Barta bounds for the 5gφ level of NB¹¹⁺ at R = 1.5

An electron in ℝ³ has H = −½Δ − 7/r_A − 5/r_B in atomic units, with A and B fixed 1.5 apart. With ξ = (r_A+r_B)/1.5 and η = (r_B−r_A)/1.5, 5gφ is ρ³e^(3iφ)f(ξ)g(η), in cylindrical ρ and φ, where f has no node and g has one node. We enclose its energy E without any integral.

Bounds are rounded outwards (lower ones down, upper ones up). Gaps come from the printed bounds.

For E = −(8/9)p², 2r_Ar_B(H−E) acts on fg as the sum of
X = −(ξ²−1)∂² − 8ξ∂ + p²(ξ²−1) − 18ξ and Y = −(1−η²)∂² + 8η∂ + p²(1−η²) − 3η.
X's lowest eigenvalue α and Y's second β grow with p and cancel at 5gφ, so α + β ≥ 0 at some p proves E ≥ −(8/9)p². Barta's inequality, applied between the nodes, keeps them within the ranges of Xf/f and Yg/g for trial functions with the right numbers of nodes. These ratios have poles unless Xf and Yg vanish at the nodes.

From below, take p = 1.775, t = (ξ−1)/(ξ+1) in [0,1), and f = (ξ+1)^(1.08) e^(−1.775ξ)h(t). Then Xf/f has the term (3.55×5.08 − 18)ξ ≥ 0.034, and the rest is −8.154 − 4.4064t − [t(1−t)²h″ + (4 − 6.94t − 4.16t²)h′]/h. Put h = exp(∫v dt) with v = 0.4. That makes the rest
−9.754 − 1.7904t + 1.984t² − 0.16t³,
whose turning and end values are −9.7540 at t = 0, −10.1740 at 0.48 and −9.7204 at 1. Adding the ξ term's 0.034, α ≥ −10.140.
Put g = (η−0.08)exp(∫v dη) with v = ℓ + (η−0.08)(0.28 − 0.02η), where ℓ ≈ 0.3221 has the least degree that makes Yg vanish at 0.08. Then Yg/g = 3.1506 − 3η − 3.1506η² − (1−η²)(0.3714 + 0.1288η + 0.0673η² − 0.0113η³ + 0.0004η⁴) + 8η(0.2997 + 0.2816η − 0.02η²) − (−7.4915 − 0.6841η − 0.56η² + 0.04η³), the last bracket coming from differentiating the factor (η−0.08). That is
10.2708 − 0.0474η − 0.0337η² − 0.0600η³ + 0.0669η⁴ − 0.0113η⁵ + 0.0004η⁶,
which runs from 10.4229 at η = −1 to 10.1857 at 1. So β ≥ 10.185, α + β ≥ 0.045, and E ≥ −(8/9)(1.775)² ≥ −2.801. Here and below, coefficients are shown rounded, but each step and value uses the exact ones.

From above, take p = 1.745, and f = (ξ+1)^(1.15) e^(−1.745ξ)h(t). Then Xf/f has the term (3.49×5.15 − 18)ξ ≤ −0.0265, and the rest is −8.614 − 4.773t − [t(1−t)²h″ + (4 − 6.68t − 4.3t²)h′]/h. Put h = exp(∫v dt) with v = 0.44. That makes the rest
−10.374 − 2.027t + 2.279t² − 0.194t³,
whose turning and end values are −10.374 at t = 0, −10.843 at 0.47 and −10.315 at 1. Adding the ξ term's −0.0265, α ≤ −10.34.
Put g = (η−0.08)exp(∫v dη) with v = ℓ + (η−0.08)(0.27 − 0.01η), where ℓ ≈ 0.322 has the least degree that makes Yg vanish at 0.08. Then Yg/g = 3.045 − 3η − 3.045η² − (1−η²)(0.361 + 0.143η + 0.067η² − 0.005η³ + 0.0001η⁴) + 8η(0.300 + 0.271η − 0.01η²) − (−7.512 − 0.664η − 0.54η² + 0.02η³)
= 10.195 − 0.075η − 0.045η² + 0.048η³ + 0.067η⁴ − 0.005η⁵ + 0.0001η⁶,
whose turning and end values are 10.250 at η = −1, 10.152 at 0.66 and 10.186 at 1. So β ≤ 10.26, α + β ≤ −0.08, and E ≤ −(8/9)(1.745)² ≤ −2.706.

At p = 1.775, α's floor −10.140 becomes −12.53 without the coefficient 0.4. At p = 1.775, β's floor 10.185 becomes 8.22 with the node 0.08 at 0.03, 8.56 with the node 0.08 at 0.13, 8.00 without the coefficient 0.28 and 10.219 without the coefficient −0.02. A floor can rise here because the certificate's numbers were rounded. Without (ξ+1)^(1.08), Xf/f would fall like −3.8ξ and give no bound.

Tuning p, the nodes and the polynomials in the two exponents, of the listed degrees in t and η, gives these bounds on E. It starts from a fit to the finite-difference results below. The slack is how far the floors lie under α and β at the true p.
degrees | lower | upper | gap/(−E) | slack under α, β | time
0, 1 | −3.27 | −2.41 | 31% | 2, 2 | 30 ms
0, 2 | −3.01 | −2.49 | 19% | 2, 0.03 | 60 ms
1, 3 | −2.781 | −2.730 | 1.8% | 0.02, 0.002 | 80 ms
1, 4 | −2.781 | −2.731 | 1.8% | 0.02, 0.0003 | 90 ms
2, 5 | −2.77888 | −2.77797 | 0.033% | 0.004, 4×10⁻⁵ | 90 ms
3, 7 | −2.778461 | −2.778367 | 0.0034% | 8×10⁻⁵, <10⁻⁶ | 0.1 s
4, 9 | −2.7784542 | −2.7784509 | 0.00012% | 2×10⁻⁵, <10⁻⁶ | 0.2 s

Finite differences, uncertified, give E ≈ −2.77845 and α = −β ≈ −10.25, with g vanishing at η ≈ 0.082.